Cutting a 12-site piece of the triangular lattice into fragments: lower bounds in the Hubbard model

The sites, with one orbital each, lie on a triangular grid:

       1
     2
   3   4   5
 6       7   8   9
  10  11      12

The 16 nearest-neighbour bonds are 1–2–3–4–5, 7–8–9, 10–11, 2–4, 3–6, 4–7, 5–7, 5–8, 6–10, 7–11, 8–12 and 9–12. The Hamiltonian is H = −t Σ hᵢⱼ + U Σ nᵢ↑nᵢ↓, where hᵢⱼ = Σσ (c†ᵢσ cⱼσ + h.c.) hops along a bond. Here t = 1 and U = 12, so energies are in units of t.

We bound E₀, the lowest energy of this finite lattice model with 12 electrons, using interacting pieces of at most five sites.

Bounds are rounded outwards (lower ones down, upper ones up, after a tiny safety margin that can shift even round values). Gaps and percentages come from the printed numbers.

From above, the best determinant found, which breaks spin symmetry with |n↑ − n↓| up to 0.99, gives −2.157 and a Lanczos vector of spin 0 over 853,776 determinants gives E₀ ≤ −3.018, with a hopping energy of −5.88. For a lower bound, put xᵢ = nᵢ − 1 and qᵢ = xᵢ²/2. Since Σxᵢ = 0, the on-site terms equal 12Σqᵢ, and any multiple μΣxᵢ can be subtracted. If H is cut into pieces, E₀ is at least the sum of their lowest eigenvalues, each taken over all electron numbers N and spins S (Anderson's bound).

Start with the bonds. Each term is shared equally among those of the 16 pieces that contain it. Here μ = 0. Like pieces share a row.

piece | how many | N, S | energy ≥
−h₁₂ + 12q₁ + 4q₂ | 1 | 2, 0 | −0.47214
−h₂₃ + 4(q₂ + q₃) | 1 | 2, 0 | −0.82843
−h₂₄ + 4q₂ + 3q₄ | 5 | 2, 0 | −0.90754
−h₃₆ + 4q₃ + 6q₆ | 1 | 2, 0 | −0.70157
−h₄₇ + 3(q₄ + q₇) | 2 | 2, 0 | −1.00001
−h₆,₁₀ + 6(q₆ + q₁₀) | 3 | 2, 0 | −0.60556
−h₇,₁₁ + 3q₇ + 6q₁₁ | 3 | 2, 0 | −0.76040

So E₀ ≥ −0.47214 − 0.82843 − 5×0.90754 − 0.70157 − 2×1.00001 − 3×0.60556 − 3×0.76040 = −12.63774. The pieces' ground states disagree: ⟨q₂⟩ is 0.026 in {1, 2} but 0.085 in {2, 4} (the symmetry-averaged trial state has 0.021). Moving a little of a term to the piece where it contributes the higher energy raises the sum.

The next table tunes the shares, then adds a free-electron piece that spans the whole graph (its minimum is −Σ|one-electron levels|), and then lets overlapping pieces trade terms Sᵢ·Sⱼ, xᵢxⱼ and longer hops that cancel in the sum. Each entry has its own tuned μ. A piece that lies inside a larger one is dropped.

pieces | how many | sites in each | equal | tuned | free piece | trades | gap/hopping energy | seconds
bonds | 16 | 2 | −12.638 | −12.184 | −10.408 | −10.408 | 126% | 2.1
stars (a site and its neighbours) | 8 | 3–5 | −4.548 | −3.489 | −3.489 | −3.425 | 6.9% | 5.3
connected triples | 24 | 3 | −7.124 | −4.715 | −4.715 | −4.606 | 27% | 10
connected sets of four | 38 | 4 | −6.703 | −3.715 | −3.715 | −3.589 | 9.7% | 56

For the stars, the three steps remove 69%, 0% and 4% of the equal shares' gap.

Here is a whole certificate on the stars, with the shares from the column “tuned” rounded. Here μ = 0.38. A piece's slack is its mean in the trial state less its bound.

piece | copies | N, S | energy ≥ | slack
−h₁₂ − 0.51h₂₃ − 0.48h₂₄ − 0.1h₃₄ + 12q₁ + 10.5q₂ + 1.21q₃ − 0.03q₄ − 0.38x₁ − 0.23x₂ − 0.01(x₃ + x₄) | 1 | 4, 0 | −0.498 | 0.032
−0.16h₂₃ − 0.43h₂₄ − 0.5h₃₄ − 0.46h₄₅ − 0.4h₄₇ − 0.1h₅₇ + 1.02q₂ + 1.57q₃ + 10.44q₄ + 1.09q₅ + 0.23q₇ − 0.22x₂ − 0.24x₃ + 0.04x₄ − 0.13x₅ − 0.11x₇ | 1 | 5, 1/2 | −0.390 | 0.103
−0.33h₂₃ − 0.09h₂₄ − 0.4h₃₄ − 0.44h₃₆ + 0.48q₂ + 8.76q₃ + 0.63q₄ + 0.97q₆ + 0.07x₂ + 0.12x₃ + 0.05x₄ + 0.09x₆ | 1 | 4, 0 | −0.287 | 0.067
−0.56(h₃₆ + h₆,₁₀) + 0.46q₃ + 10.86q₆ + 1.2q₁₀ − 0.25x₃ − 0.36x₆ − 0.26x₁₀ | 1 | 3, 1/2 | −0.335 | 0.062
−0.54h₄₅ − 0.6h₄₇ − 0.81h₅₇ − 0.63h₅₈ − 0.69h₇₈ − 0.53h₇,₁₁ + 0.96q₄ + 10.07q₅ + 11.87q₇ + 2.73q₈ + 0.65q₁₁ − 0.46x₄ − 0.14x₅ − 0.25x₇ − 0.63x₈ − 0.17x₁₁ | 1 | 5, 1/2 | −0.772 | 0.090
−0.09h₅₇ − 0.37h₅₈ − 0.31h₇₈ − (h₈₉ + h₈,₁₂ + h₉,₁₂) + 0.84q₅ − 0.01q₇ + 9.27q₈ + 12(q₉ + q₁₂) − 0.11x₅ − 0.02x₇ + 0.25x₈ − 0.38(x₉ + x₁₂) | 1 | 5, 1/2 | −0.675 | 0.039
−0.44h₆,₁₀ − 0.47h₁₀,₁₁ + 0.17q₆ + 9.3q₁₀ + 1.14q₁₁ − 0.11x₆ − 0.12x₁₀ − 0.13x₁₁ | 1 | 3, 1/2 | −0.260 | 0.045
−0.47h₇,₁₁ − 0.53h₁₀,₁₁ − 0.09q₇ + 1.5q₁₀ + 10.21q₁₁ − 0.08x₁₁ | 1 | 4, 0 | −0.291 | 0.052

So E₀ ≥ −0.498 − 0.390 − 0.287 − 0.335 − 0.772 − 0.675 − 0.260 − 0.291 = −3.508. The slacks add up to 0.490, which is this certificate's gap, and 21% of that lies in the piece on {2, 3, 4, 5, 7}. The best entry in the table of all the cuts gives −3.425 ≤ E₀ ≤ −3.018.